Exactly solvable pieces for the spin-1/2 Heisenberg model on a bond-depleted face-centred cubic lattice, J = (1, 1, 1)

Spins 1/2 sit on an infinite face-centred cubic lattice with 1/12 of its bonds removed. Its 3D cell has four sites (A1 to A4), and A2(1,0,0) is A2 shifted by (1,0,0) cells. Each cell's 22 bonds form three symmetry classes:
class 1, J₁ = 1: A1–A2, A1–A2(1,0,0), A1–A2(0,−1,0), A1–A2(1,−1,0), A1–A3, A1–A3(1,0,0), A1–A3(0,0,−1), A1–A3(1,0,−1), A2–A4, A2–A4(−1,0,0), A2–A4(0,0,−1), A2–A4(−1,0,−1), A3–A4, A3–A4(−1,0,0), A3–A4(0,−1,0), A3–A4(−1,−1,0) (making a connected net)
class 2, J₂ = 1: A1–A4, A1–A4(0,−1,−1), A2–A3, A2–A3(0,1,−1) (making chains)
class 3, J₃ = 1: A1–A4(0,0,−1), A2–A3(0,1,0) (making dimers)
H = Σ J Sᵢ·Sⱼ counts each bond once, with ħ = 1. Bound the ground-state energy per site, e.

Decimal bounds are rounded outwards (lower ones down, upper ones up). Gaps and percentages come from the printed numbers.

Let cₖ be the mean of ⟨S·S⟩ over class k. The classes have 4, 1 and 1/2 bonds per site, so e = 4c₁ + c₂ + (1/2)c₃. An operator inequality on a small piece, averaged over its symmetry copies, constrains c₁, c₂ and c₃ in any state. Minimizing e under such constraints gives a lower bound. A piece's sites are numbered as listed, and a sum of spins shares its letter with its quantum number.

Single bonds allow −3/4 ≤ c₁, c₂, c₃ ≤ 1/4, so e ≥ −33/8, with the optimum c = (−3/4, −3/4, −3/4).

Stars.
(a) On the eleven-arm star {A1, A2, A3, A4, A2(1,0,0), A2(0,−1,0), A3(1,0,0), A3(0,0,−1), A4(0,0,−1), A2(1,−1,0), A3(1,0,−1), A4(0,−1,−1)}, K = S₂+…+S₁₂ and T = S₁+K give S₁·K = (1/2)T(T+1) − (1/2)K(K+1) − 3/8, with minimum −13/4 at (K, T) = (11/2, 5) (next −11/4 at (9/2, 4), then −9/4 at (7/2, 3)). Its eight class-1, two class-2 and one class-3 bonds give 8c₁ + 2c₂ + c₃ ≥ −13/4, which the last optimum's −33/4 violates.
By (a), e = (1/2)(8c₁ + 2c₂ + c₃) ≥ −13/8, now at c = (−5/16, −1/4, −1/4).

Simplices.
(b) On the triangle {A1, A2, A4(0,0,−1)}, T = S₁+S₂+S₃ gives S₁·S₂ + S₁·S₃ + S₂·S₃ = (1/2)T(T+1) − 9/8, with minimum −3/4 at T = 1/2 (next 3/4 at 3/2). Its bonds 1–2, 2–3 (class 1) and 1–3 (class 3) give 2c₁ + c₃ ≥ −3/4, which the last optimum's −7/8 violates.
(c) The triangle {A1, A3, A4} has the levels of (b). Its bonds 1–2, 2–3 (class 1) and 1–3 (class 2) give 2c₁ + c₂ ≥ −3/4, which the last optimum's −7/8 violates.
The new optimum also rests on a piece of an earlier kind.
(d) On the eight-arm star {A1, A2, A3, A2(1,0,0), A2(0,−1,0), A3(1,0,0), A3(0,0,−1), A2(1,−1,0), A3(1,0,−1)}, K = S₂+…+S₉ and T = S₁+K give S₁·K = (1/2)T(T+1) − (1/2)K(K+1) − 3/8, with minimum −5/2 at (K, T) = (4, 7/2) (next −2 at (3, 5/2), then −3/2 at (2, 3/2)). Its eight bonds of class 1 give 8c₁ ≥ −5/2, which the last optimum's −5/2 just meets.
By (d), (b) and (c), e = (1/8)(8c₁) + (1/2)(2c₁ + c₃) + (2c₁ + c₂) ≥ −5/16 − 3/8 − 3/4 = −23/16, now at c = (−5/16, −1/8, −1/8).

Complete multipartite pieces.
(e) On the square pyramid {A1, A2, A2(1,0,0), A4, A4(0,0,−1)}, K = S₂+S₃, L = S₄+S₅ and T = S₁+K+L give S₁·K + S₁·L + K·L = (1/2)T(T+1) − (1/2)L(L+1) − (1/2)K(K+1) − 3/8, with minimum −2 at (K, L, T) = (1, 1, 1/2) (next −1 at (0, 1, 1/2)), up to swapping like groups of sites. Its bonds 1–2, 1–3, 2–4, 2–5, 3–4, 3–5 (class 1), 1–4 (class 2) and 1–5 (class 3) give 6c₁ + c₂ + c₃ ≥ −2, which the last optimum's −17/8 violates.
By (c) and (e), e = (1/2)(2c₁ + c₂) + (1/2)(6c₁ + c₂ + c₃) ≥ −3/8 − 1 = −11/8, now at c = (−1/4, −1/4, −1/4).

Pieces with weighted inner bonds.
(f) On the 6-site piece {A1, A4, A2, A3, A2(1,0,0), A3(1,0,0)}, K = S₁+S₂, L = S₃+S₄+S₅+S₆ and T = K+L give K·L + 3S₁·S₂ = (1/2)T(T+1) − (1/2)L(L+1) + K(K+1) − 9/4, with minimum −9/4 at (K, L, T) = (0, 0, 0), (0, 1, 1), (0, 2, 2) and (1, 2, 1) (next −5/4 at (1, 1, 0)). Its bonds 1–3, 1–4, 1–5, 1–6, 2–3, 2–4, 2–5, 2–6 (class 1) and 1–2 (class 2), counted with their weights, give 8c₁ + 3c₂ ≥ −9/4, which the last optimum's −11/4 violates.
(g) The 6-site piece {A1, A4(0,0,−1), A2, A2(1,0,0), A3(0,0,−1), A3(1,0,−1)} has the levels of (f). Its bonds 1–3, 1–4, 1–5, 1–6, 2–3, 2–4, 2–5, 2–6 (class 1) and 1–2 (class 3), counted with their weights, give 8c₁ + 3c₃ ≥ −9/4, which the last optimum's −11/4 violates.
By (f) and (g), e = (1/3)(8c₁ + 3c₂) + (1/6)(8c₁ + 3c₃) ≥ −3/4 − 3/8 = −9/8, now at c = (−3/20, −7/20, −7/20).

Trial states give upper bounds.
Put A2 and A3 down and A1 and A4 up in every cell. Then 16 of 16, 0 of 4 and 0 of 2 bonds are antiparallel, so c = (−1/4, 1/4, 1/4) and e ≤ −5/8 = −0.625.
On each antiparallel bond, with i up and j down, now apply exp(−2iθ SˣᵢSʸⱼ), and write s = sin θ, u = cos θ. These gates commute, and a partner of spin S shortens a site's mean spin by u^(2S). Summing 2S over a site's partners gives m = 8. With g = uᵐ⁻¹, a gated bond's ⟨S·S⟩ is multiplied by gᵢgⱼ + s(gᵢ + gⱼ), and any other's by u^(2S) for each partner that its ends don't share:
  c₁ = −(1/4)u¹⁴ − (1/2)su⁷
  c₂ = (1/4)u⁸
  c₃ = (1/4)u⁸
At s = 0.16, c ≈ (−0.28156, 0.22537, 0.22537) and e ≤ −0.7881.

Each row keeps the pieces above it, except in the last column. Gaps run from the exact fractions above to the −0.7881 of the gated state, relative to its magnitude.
pieces added | inequalities kept for these pieces (the strongest for each left side) | e ≥ | gap | e ≥ from these and single bonds
single bonds | 6 | −4.1250 | 423% | −4.1250
stars | 17 | −1.6250 | 106% | −1.6250
simplices | 2 | −1.4375 | 82% | −1.6250
complete multipartite pieces | 6 | −1.3750 | 74% | −1.6250
pieces with weighted inner bonds | 127 | −1.1250 | 43% | −1.1250
The last column also rests on:
  for simplices, e = (1/2)(−c₃) + (2c₁ + c₃) + (2c₁ + c₂) ≥ −1/8 − 3/4 − 3/4 = −13/8
  for complete multipartite pieces, e = (1/3)c₂ + (1/6)(−c₃) + (2/3)(6c₁ + c₂ + c₃) ≥ −1/4 − 1/24 − 4/3 = −13/8
Of the inequalities kept in all rows together, 145 aren't printed above, as no bound in the table needs them.

So −1.1250 ≤ e ≤ −0.7881. The gated state leaves slack 0.6736 in (f) and 0.6736 in (g). Multiplied by 1/3 and 1/6, that is 67% and 33% of the gap of 0.3369. With e ≤ −0.7881, the inequalities above force −0.313 ≤ c₁ ≤ 0.085.

Varying J₂ alone also uses:
  5c₁ + 6c₂ + 3c₃ ≥ −4, from weights 3 (1–2, 1–3, 1–4, 1–5) and 1 (3–4, 3–5) on the 5-site piece {A1, A4(0,−1,−1), A2, A4, A4(0,0,−1)}
  11c₁ + 4c₂ + 2c₃ ≥ −15/4, from weights 5 (1–2) and 2 (1–3, 1–4, 1–5, 2–3, 2–4, 2–5) on the 5-site piece {A1, A2, A3, A4, A4(0,0,−1)}
  16c₁ + 2c₃ ≥ −9/2, from weights 2 (1–2, 1–3, 1–4, 1–5, 1–6, 1–7, 1–8, 1–9) and 1 (6–7, 8–9) on the 9-site piece {A1, A2, A2(1,0,0), A3(0,0,−1), A3(1,0,−1), A3, A2(0,−1,0), A3(1,0,0), A2(1,−1,0)}
  16c₁ + 4c₂ ≥ −4, from weights 2 (1–2, 1–3, 1–4, 1–5, 1–6, 1–7, 1–8, 1–9) and 1 (2–3, 4–5, 6–7, 8–9) on the four-triangle windmill {A1, A2, A3, A2(1,0,0), A3(1,0,0), A2(0,−1,0), A3(0,0,−1), A2(1,−1,0), A3(1,0,−1)}
The bound is then a broken line:
J₂ | optimal c | e ≥
0 to 2/3 | (−9/32, 1/8, 0) | −9/8 + (1/8)J₂
2/3 to 1 | (−3/16, −1/4, −1/4) | −7/8 − (1/4)J₂
1 to 47/32 | (−3/20, −7/20, −7/20) | −31/40 − (7/20)J₂
47/32 to 2 | (−13/92, −103/276, −97/276) | −409/552 − (103/276)J₂